Ground state of 3 logarithmic charges on the interval (−1, 3) beside 3 fixed charges

3 classical unit charges move on the interval (−1, 3), with the pair energy −ln|x − x′|. Each also has the energy U(x) = −2 ln|x + 1| − ln|x| − 3 ln|x − 3|, from a charge 2 fixed at −1, a charge 1 fixed at 0 and a charge 3 fixed at 3. Find the lowest energy E₀, and how many charges lie on each side of 0.

Bounds, including the cost of any other n, are rounded outwards (lower ones down, upper ones up). Gaps come from the printed bounds.

With the order fixed, and the number n of charges left of 0, every term is convex, so the energy lies above its tangent plane and a stationary point is that sector's minimum. Following Stieltjes, let y = Π(x − x_i). The force on x_i from the other mobile charges is y″/(2y′), and must equal U′ = −2/(x + 1) − 1/x − 3/(x − 3). So (x³ − 2x² − 3x)y″ + (12x² − 10x − 6)y′ vanishes at all 3 zeros of y, and is a multiple of y. The leading power fixes the factor as 42x + λ, with λ still free.

Moving 42xy to the left leaves a tridiagonal eigenvalue problem for λ:
1 ↦ −42x
x ↦ −30x² − 10x − 6
x² ↦ −16x³ − 24x² − 18x
x³ ↦ −42x³ − 36x²
The leading minors of λ minus this matrix, by the three-term recursion, are
λ
λ² + 10λ − 252
λ³ + 34λ² − 552λ − 6048
λ⁴ + 76λ³ + 300λ² − 34992λ − 108864

The last has 4 real roots. Each gives a y with a different n, as isolating its zeros in interval arithmetic shows, so every sector is covered. Σx and E use the unrounded zeros.
λ | Σx | zeros | n | E, at least
−62.785 | −1.299 | −0.725, −0.426, −0.148 | 3 | −0.9444
−29.283 | 0.795 | −0.635, −0.257, 1.686 | 2 | −6.8427
−3.091 | 2.432 | −0.495, 1.018, 1.909 | 1 | −9.378084
19.158 | 3.822 | 0.523, 1.264, 2.035 | 0 | −9.1153
Each sector attains its E, so −9.378084 ≤ E₀ ≤ −9.378083, with n = 1. Any other n costs at least 0.26 more. For n = 1, y ≈ x³ − 2.432x² + 0.4949x + 0.9608.

Cluster bounds, for comparison. Averaging over all subsets of m charges, E is 6/(m(m − 1)) times the mean energy of a subset in the weaker field tU, with t = (m − 1)/2. The same equation gives a subset's minimum. The last column is the gap per pair, relative to the unit coupling.
m | t | best positions | minimum | factor | lower bound | gap
2 | 1/2 | 0.628, 1.914 | −3.31976 | 3 | −9.960 | 19%